Temple's inequality for two electrons on a hexagon

The bonds ⟨ij⟩ are 1–2, 1–6, 2–3, 3–4, 4–5, 5–6. An up and a down electron hop with amplitude −t, and have energy U on the same site and V on bonded sites. Enclose the lowest eigenvalue E₀ for
  (a) t = 1; U = 12; V = 2
  (b) t = 1; U = 4; V = 0

Bounds on energies and overlaps are rounded outwards (lower ones down, upper ones up). Percentages come from the rounded numbers as printed.

(a) Let ψ depend on the particles' sites, in the order named. No off-diagonal element is positive, so by Perron–Frobenius some ground state is nonnegative and has every symmetry. Up to the site permutations (1 2 3 4 5 6) and (1 3)(4 6), and exchanging the electrons, the amplitudes (with their weights) are ψ₁ on [1,1] (6), ψ₂ on [1,2] (12), ψ₃ on [1,3] (12), ψ₄ on [1,4] (6). The weight w counts the configurations that share an amplitude. H is symmetric for the squared norm Σ wψ², and ⟨H⟩ = Σ wψ(Hψ)/Σ wψ². On the amplitudes, H acts as
  (Hψ)₁ = 12ψ₁ − 4ψ₂
  (Hψ)₂ = −2ψ₁ + 2ψ₂ − 2ψ₃
  (Hψ)₃ = −2ψ₂ − 2ψ₄
  (Hψ)₄ = −4ψ₃

Delete row and column 3. What is left maps (1, 2, 1) to (4, 2, 0), so none of its levels is below the smallest entry-by-entry ratio of the second vector to the first (Barta). By interlacing, the second level of these equations is at least β = 0. Then ⟨(H − E₀)(H − β)⟩ ≥ 0 gives E₀ ≥ ⟨H⟩ − σ²/(β − ⟨H⟩), for a state of variance σ² with ⟨H⟩ < β (Temple), while E₀ ≤ ⟨H⟩.

ψ = (0, 1, 3, 4) has Hψ = (−4, −4, −10, −12), and
  ⟨ψ|ψ⟩ = 12 + 108 + 96 = 216
  ⟨ψ|Hψ⟩ = −48 − 360 − 288 = −696
  ⟨Hψ|Hψ⟩ = 96 + 192 + 1200 + 864 = 2352
So ⟨H⟩ = −696/216 = −29/9 ≤ −3.2222 and σ² = 2352/216 − (696/216)² ≈ 0.5062. In terms of the three sums, Temple's bound is (β⟨ψ|Hψ⟩ − ⟨Hψ|Hψ⟩)/(β⟨ψ|ψ⟩ − ⟨ψ|Hψ⟩), so E₀ ≥ [−2352]/[696] = −98/29 ≥ −3.3794.

ψ = (1, 4, 10, 12) has Hψ = (−4, −14, −32, −40), and
  ⟨ψ|ψ⟩ = 6 + 192 + 1200 + 864 = 2262
  ⟨ψ|Hψ⟩ = −24 − 672 − 3840 − 2880 = −7416
  ⟨Hψ|Hψ⟩ = 96 + 2352 + 12288 + 9600 = 24336
So ⟨H⟩ = −7416/2262 = −1236/377 ≤ −3.2785 and σ² = 24336/2262 − (7416/2262)² ≈ 0.0100. Then E₀ ≥ [−24336]/[7416] = −338/103 ≥ −3.2816. This state's squared overlap with the ground state is at least (β − ⟨H⟩)/(β − E₀) (Eckart), and so by the lower bound at least 0.999.

Hence −3.2816 ≤ E₀ ≤ −3.2785, a gap of 0.095% of the trial energy's depth below the best unsymmetrized configuration (at 0). Numerically (uncertified) E₀ ≈ −3.27999, so the lower bound has 52% of the slack.

(b) Now
  (Hψ)₁ = 4ψ₁ − 4ψ₂
  (Hψ)₂ = −2ψ₁ − 2ψ₃
  (Hψ)₃ = −2ψ₂ − 2ψ₄
  (Hψ)₄ = −4ψ₃

Delete row and column 3. What is left maps (3, 4, 1) to (−4, −6, 0), so β = −3/2.

ψ = (1, 2, 3, 3) has Hψ = (−4, −8, −10, −12), and
  ⟨ψ|ψ⟩ = 6 + 48 + 108 + 54 = 216
  ⟨ψ|Hψ⟩ = −24 − 192 − 360 − 216 = −792
  ⟨Hψ|Hψ⟩ = 96 + 768 + 1200 + 864 = 2928
So ⟨H⟩ = −792/216 = −11/3 ≤ −3.6666 and σ² = 2928/216 − (792/216)² ≈ 0.1111. Then E₀ ≥ [−(3/2)·(−792) − 2928]/[−(3/2)·216 + 792] = −145/39 ≥ −3.7180.

ψ = (5, 10, 13, 14) has Hψ = (−20, −36, −48, −52), and
  ⟨ψ|ψ⟩ = 150 + 1200 + 2028 + 1176 = 4554
  ⟨ψ|Hψ⟩ = −600 − 4320 − 7488 − 4368 = −16776
  ⟨Hψ|Hψ⟩ = 2400 + 15552 + 27648 + 16224 = 61824
So ⟨H⟩ = −16776/4554 = −932/253 ≤ −3.6837 and σ² = 61824/4554 − (16776/4554)² ≈ 0.0054. Then E₀ ≥ [−(3/2)·(−16776) − 61824]/[−(3/2)·4554 + 16776] = −188/51 ≥ −3.6863. This state's squared overlap with the ground state is at least 0.998.

Hence −3.6863 ≤ E₀ ≤ −3.6837, a gap of 0.071% of the trial energy's depth below the best unsymmetrized configuration (at 0). Numerically E₀ ≈ −3.68447, so the lower bound has 70% of the slack.